Charge transfer with five strictly correlated electrons on 9 sites of a simple cubic lattice

A finite lattice model has five electrons, at most one per site. The sites are A (0,0,0), B (0,1,0), C (5,1,0), D (5,0,1), E (3,1,1), F (4,1,1), G (5,1,1), H (3,2,1), J (4,1,2). The Coulomb pair energy 60/r is rounded to w = 60, 42, 35, 30, 27, 24, 21, 19, 18, 16, 15, 14, 13, 13, 12, 12, 12 at squared distances r² = 1, 2, 3, 4, 5, 6, 8, 10, 11, 14, 17, 18, 20, 21, 25, 26, 27. For 0 ≤ x ≤ 0.8 the mean occupations are ρ = A 0.6, B 0.7, C 0.6, D 1 − x, E 0.5, F 0.1 + x, G 0.4, H 0.2 + x, J 0.9 − x. A plan is a mixture of configurations (lists of occupied sites) with these means, and V(x) is the least mean repulsion of any plan.

The pair energies are
   B  C  D  E  F  G  H  J
A 60 12 12 18 14 12 16 13
B    12 12 19 15 12 18 13
C       42 27 42 60 24 27
D          27 42 60 21 35
E             60 30 60 42
F                60 42 60
G                   27 42
H                      35

Lower bounds. For a potential u on the sites, let c be the least of repulsion minus summed u over the 126 configurations. Averaging over a plan gives V(x) ≥ c + Σ u_i ρ_i(x), a line of slope u_F + u_H − u_D − u_J. Each u below is optimal at the stated x, and a configuration that attains c is in brackets.
1. At x = 0, u = (0, 1, 17, 31, 21, 58, 53, 3, 30) has c = 263 − 107 = 156 (ABCDF) and Σuρ = 107, so V ≥ 263.
2. At x = 0.8, u = (0, 4, 18, 15, 64, 72, 39, 40, 30) has c = 279 − 158 = 121 (ABCEF) and Σuρ = 118.4 + 67x, so V ≥ 239.4 + 67x.
3. Lines 1 and 2 cross at x ≈ 0.35, where u = (0, 3, 20, 31, 54, 74, 56, 37, 43) has c = 261 − 156 = 105 (ABEGJ) and Σuρ = 148 + 37x, so V ≥ 253 + 37x.
4. Lines 1 and 3 cross at x ≈ 0.27, where u = (0, 3, 23, 31, 24, 61, 59, 7, 30) has c = 263 − 118 = 145 (ABCDF) and Σuρ = 117 + 7x, so V ≥ 262 + 7x.
5. Lines 2 and 3 cross at x ≈ 0.45, where u = (0, 3, 18, 16, 62, 70, 39, 37, 31) has c = 279 − 153 = 126 (ABCEF) and Σuρ = 117.8 + 60x, so V ≥ 243.8 + 60x.
6. Lines 1 and 4 cross at x ≈ 0.14, where u = (0, 2, 17, 31, 23, 60, 53, 6, 30) has c = 263 − 110 = 153 (ABCDF) and Σuρ = 109.5 + 5x, so V ≥ 262.5 + 5x.
7. Lines 2 and 5 cross at x ≈ 0.63, where u = (0, 3, 21, 15, 63, 71, 42, 39, 30) has c = 279 − 158 = 121 (ABCEF) and Σuρ = 119.9 + 65x, so V ≥ 240.9 + 65x.
8. Lines 5 and 7 cross at x = 0.58, where u = (0, 3, 21, 15, 61, 69, 42, 37, 30) has c = 279 − 154 = 125 (ABCEF) and Σuρ = 118.3 + 61x, so V ≥ 243.3 + 61x.

Upper bounds. At both ends, and wherever the highest line changes, a plan attains it:
x = 0: 0.4 BCDEJ + 0.2 ABDGJ + 0.1 ABCDF + 0.1 ACDHJ + 0.1 ADEGJ + 0.1 ADGHJ costs 0.4·256 + 0.2·271 + 0.1·263 + 0.1·237 + 0.1·291 + 0.1·273 = 263.
Lines 1 and 6, x = 0.5/5 = 0.1: 0.4 BCDEJ + 0.3 ADGHJ + 0.2 ABCDF + 0.1 ABEGJ costs 0.4·256 + 0.3·273 + 0.2·263 + 0.1·261 = 263.
Lines 6 and 4, x = 0.5/2 = 0.25: 0.3 ACDFH + 0.25 ABEGJ + 0.25 BCDEJ + 0.15 BDGHJ + 0.05 ABCDF costs 0.3·267 + 0.25·261 + 0.25·256 + 0.15·275 + 0.05·263 = 263.75.
Lines 4 and 3, x = 9/30 = 0.3: 0.3 ABEGJ + 0.3 ACDFH + 0.2 BCDEJ + 0.1 BCDFH + 0.1 BDGHJ costs 0.3·261 + 0.3·267 + 0.2·256 + 0.1·270 + 0.1·275 = 264.1.
Lines 3 and 5, x = 9.2/23 = 0.4: 0.3 ABEGJ + 0.3 BCDFH + 0.2 ACDFH + 0.1 AEGHJ + 0.1 BCDEJ costs 0.3·261 + 0.3·270 + 0.2·267 + 0.1·295 + 0.1·256 = 267.8.
Lines 5 and 8, x = 0.5: 0.4 BCDFH + 0.2 ABEGJ + 0.1 ABEFG + 0.1 ACDFH + 0.1 ACEHJ + 0.1 AEGHJ costs 0.4·270 + 0.2·261 + 0.1·300 + 0.1·267 + 0.1·274 + 0.1·295 = 273.8.
Lines 8 and 7, x = 2.4/4 = 0.6: 0.4 BCDFH + 0.2 ABEFG + 0.2 ACEHJ + 0.1 ABFGH + 0.1 AEGHJ costs 0.4·270 + 0.2·300 + 0.2·274 + 0.1·276 + 0.1·295 = 279.9.
Lines 7 and 2, x = 1.5/2 = 0.75: 0.3 ACEFH + 0.25 ABFGH + 0.25 BCDFH + 0.1 BEGHJ + 0.05 ABEFG + 0.05 BCEHJ costs 0.3·315 + 0.25·276 + 0.25·270 + 0.1·298 + 0.05·300 + 0.05·277 = 289.65.
x = 0.8: 0.3 ABFGH + 0.3 ACEFH + 0.2 BCDFH + 0.1 BCEFH + 0.1 BEGHJ costs 0.3·276 + 0.3·315 + 0.2·270 + 0.1·319 + 0.1·298 = 293.
Mixing neighbouring plans attains it in between, so V is exact throughout. Its greatest sag below its end-to-end chord is 10.2, and relative to that the largest gap was 30% with 2 lines, 12% with 3 or 4, 2.4% with 5 or 6 and 0.78% with 7.

At a kink two potentials are optimal, so their difference stops a combination of counts n from fluctuating:
x | slope | in every optimal plan
0.1 | 0 → 5 | 3n(H) + 2n(EF) + n(B) = 3, and also n(BH) = 1
0.25 | 5 → 7 | 5n(CG) − n(ADJ) = 3
0.3 | 7 → 37 | 30n(EH) + 13n(FJ) − 3n(CG) = 40, and also n(EH) = 1
0.4 | 37 → 60 | 8n(E) − 2n(C) − 4n(F) − 12n(J) − 15n(D) − 17n(G) = −21, and also n(DG) = 1
0.5 | 60 → 61 | 4n(CG) + n(ABH) = 6
0.6 | 61 → 65 | n(EFH) = 2
0.75 | 65 → 67 | 4n(CG) + n(ADJ) = 5
For any bias b between 7 and 37, V(x) − bx is least at x = 0.3.